Which solvable potential comes closest to the Hellmann pseudopotential?

In the continuum in three dimensions, H = −½∇² + V(r) in atomic units, with V(r) = −1/r + 2e^(−0.5r)/r. With n radial nodes, bound the levels (n = 0, ℓ = 3), (n = 1, ℓ = 2), (n = 2, ℓ = 1) and (n = 3, ℓ = 0) by pointwise comparison with solvable potentials. Errors, in brackets, are relative to the binding energy.

Bounds are rounded outwards (lower ones down, upper ones up). Errors and the gap come from the printed numbers.

Let U be V plus the centrifugal term. If U − W ≥ c everywhere, min–max puts each level above c plus W's level, and U − W ≤ c puts it below. Each c is proved in interval arithmetic, for rounded parameters. Only some of the forms tried are listed. On each side the last is the best, leaving aside any that barely improves on a simpler one. Errors are measured from the middle of the node count's interval.

For n = 0, ℓ = 3, U = −1/r + 2e^(−0.5r)/r + 6/r², and a validated node count gives −0.030830 < E < −0.030829.
- The Coulomb form, W = ½[s(s − 1)/r² − b/r], has the level ½[−b²/(2n + 2s)²]. With s = 4 and b = 1.99: W = 6/r² − 0.995/r and U − W ≥ −0.000272, tightest at r ≈ 16. Adding ½[−(1.99/8)²] ≈ −0.0309383 gives E ≥ −0.03122 (1.3%).
- From below, the search found no gain from moving s away from 4 in the Coulomb form.
- The pseudoharmonic form, W = ½[s(s − 1)/r² + b²r²], has the level ½[b(4n + 2s + 1)]. With s = 4.1 and b = 0.0108: W = 6.355/r² + 0.00005832r² and U − W ≤ −0.07412, tightest at r ≈ 21. Adding ½[0.0108·9.2] ≈ 0.04968 gives E ≤ −0.0244 (21%).
- Kratzer, with s = 4.52 and b = 2.44: W = 7.9552/r² − 1.22/r and U − W ≤ 0.006206, tightest at r ≈ 18. Adding ½[−(2.44/9.04)²] ≈ −0.036426 gives E ≤ −0.03022 (2.0%).
The gap is 3.2%. This is how far the two best curves lie from U:
r | 8.4 | 12 | 18 | 25 | 33
probability inside r | 2% | 13% | 51% | 86% | 98%
Coulomb, below | 0.00325 | 0.00027 | 0.00001 | 0.00007 | 0.00012
Kratzer, above | 0.00415 | 0.00104 | 5×10⁻⁶ | 0.00053 | 0.00133

For n = 1, ℓ = 2, U = −1/r + 2e^(−0.5r)/r + 3/r², and a validated node count gives −0.02893 < E < −0.02892.
- Coulomb, with s = 3 and b = 1.99: W = 3/r² − 0.995/r and U − W ≥ −0.00028, tightest at r ≈ 16. Adding ½[−(1.99/8)²] ≈ −0.03094 gives E ≥ −0.0313 (8.2%).
- The Pöschl–Teller form, W = ½[α²s(s − 1)/sinh²(αr) − α²b(b + 1) sech²(αr)], has the level ½[−α²(b − s − 2n)²] if b > s + 2n. With α = 0.072, s = 2.26 and b = 5.54: W = 0.0073809792/sinh²(0.072r) − 0.0939123072 sech²(0.072r) and U − W ≥ −0.02633, tightest at r ≈ 6.7 and 25. Adding ½[−(0.072·1.28)²] ≈ −0.00425 gives E ≥ −0.0306 (5.8%).
- Pseudoharmonic, with s = 3.13 and b = 0.00597: W = 3.33345/r² + 0.00001782045r² and U − W ≤ −0.04972, tightest at r ≈ 31. Adding ½[0.00597·11.26] ≈ 0.03361 gives E ≤ −0.0161 (44%).
- Pöschl–Teller, with α = 0.034, s = 3.13 and b = 10.9: W = 0.0038534682/sinh²(0.034r) − 0.07497238 sech²(0.034r) and U − W ≤ 0, tightest at r ≈ 23 and ∞. Adding ½[−(0.034·5.77)²] ≈ −0.01924 gives E ≤ −0.0192 (34%).
- Kratzer, with s = 3.66 and b = 2.37: W = 4.8678/r² − 1.185/r and U − W ≤ 0.00459, tightest at r ≈ 2.6 and 20. Adding ½[−(2.37/9.32)²] ≈ −0.03233 gives E ≤ −0.0277 (4.2%).

For n = 2, ℓ = 1, U = −1/r + 2e^(−0.5r)/r + 1/r², and a validated node count gives −0.02528 < E < −0.02527.
- Coulomb, with s = 2 and b = 1.99: W = 1/r² − 0.995/r and U − W ≥ −0.00028, tightest at r ≈ 16. Adding ½[−(1.99/8)²] ≈ −0.03094 gives E ≥ −0.0313 (24%).
- Pöschl–Teller, with α = 0.075, s = 1.68 and b = 6.62: W = 0.003213/sinh²(0.075r) − 0.141874875 sech²(0.075r) and U − W ≥ −0.02638, tightest at r ≈ 4.5 and 28. Adding ½[−(0.075·0.94)²] ≈ −0.00249 gives E ≥ −0.0289 (14%).
- Pseudoharmonic, with s = 2.2 and b = 0.00349: W = 1.32/r² + 0.00000609005r² and U − W ≤ −0.03468, tightest at r ≈ 44. Adding ½[0.00349·13.4] ≈ 0.023383 gives E ≤ −0.0112 (56%).
- Pöschl–Teller, with α = 0.025, s = 2.2 and b = 12.9: W = 0.000825/sinh²(0.025r) − 0.056034375 sech²(0.025r) and U − W ≤ 0.00003, tightest at r ≈ 31 and ∞. Adding ½[−(0.025·6.7)²] ≈ −0.014028 gives E ≤ −0.0139 (45%).
- Kratzer, with s = 2.91 and b = 2.29: W = 2.77905/r² − 1.145/r and U − W ≤ 0.00296, tightest at r ≈ 24. Adding ½[−(2.29/9.82)²] ≈ −0.02719 gives E ≤ −0.0242 (4.3%).

For n = 3, ℓ = 0, U = −1/r + 2e^(−0.5r)/r, and a validated node count gives −0.020233 < E < −0.020232.
- Coulomb, with s = 1 and b = 1.99: W = −0.995/r and U − W ≥ −0.00028, tightest at r ≈ 16. Adding ½[−(1.99/8)²] ≈ −0.03094 gives E ≥ −0.0313 (55%).
- Pöschl–Teller, with α = 0.071, s = 1 and b = 7.8: W = −0.17300712 sech²(0.071r) and U − W ≥ −0.02406, tightest at r ≈ 3.6 and 32. Adding ½[−(0.071·0.8)²] ≈ −0.00161 gives E ≥ −0.0257 (27%).
- Pseudoharmonic, with s = 1.43 and b = 0.00201: W = 0.30745/r² + 0.00000202005r² and U − W ≤ −0.02396, tightest at r ≈ 63. Adding ½[0.00201·15.86] ≈ 0.01594 gives E ≤ −0.0080 (60%).
- Pöschl–Teller, with α = 0.018, s = 1.43 and b = 15.3: W = 0.0000996138/sinh²(0.018r) − 0.04040118 sech²(0.018r) and U − W ≤ 0, tightest at r ≈ 43 and ∞. Adding ½[−(0.018·7.87)²] ≈ −0.01003 gives E ≤ −0.0100 (51%).
- Kratzer, with s = 2.4 and b = 2.2: W = 1.68/r² − 1.1/r and U − W ≤ 0.001489, tightest at r ≈ 34. Adding ½[−(2.2/10.8)²] ≈ −0.020748 gives E ≤ −0.01925 (4.9%).

By these comparisons, the step from (n = 0, ℓ = 3) up to (n = 1, ℓ = 2) is between −0.0004 and 0.0036, which leaves their order open.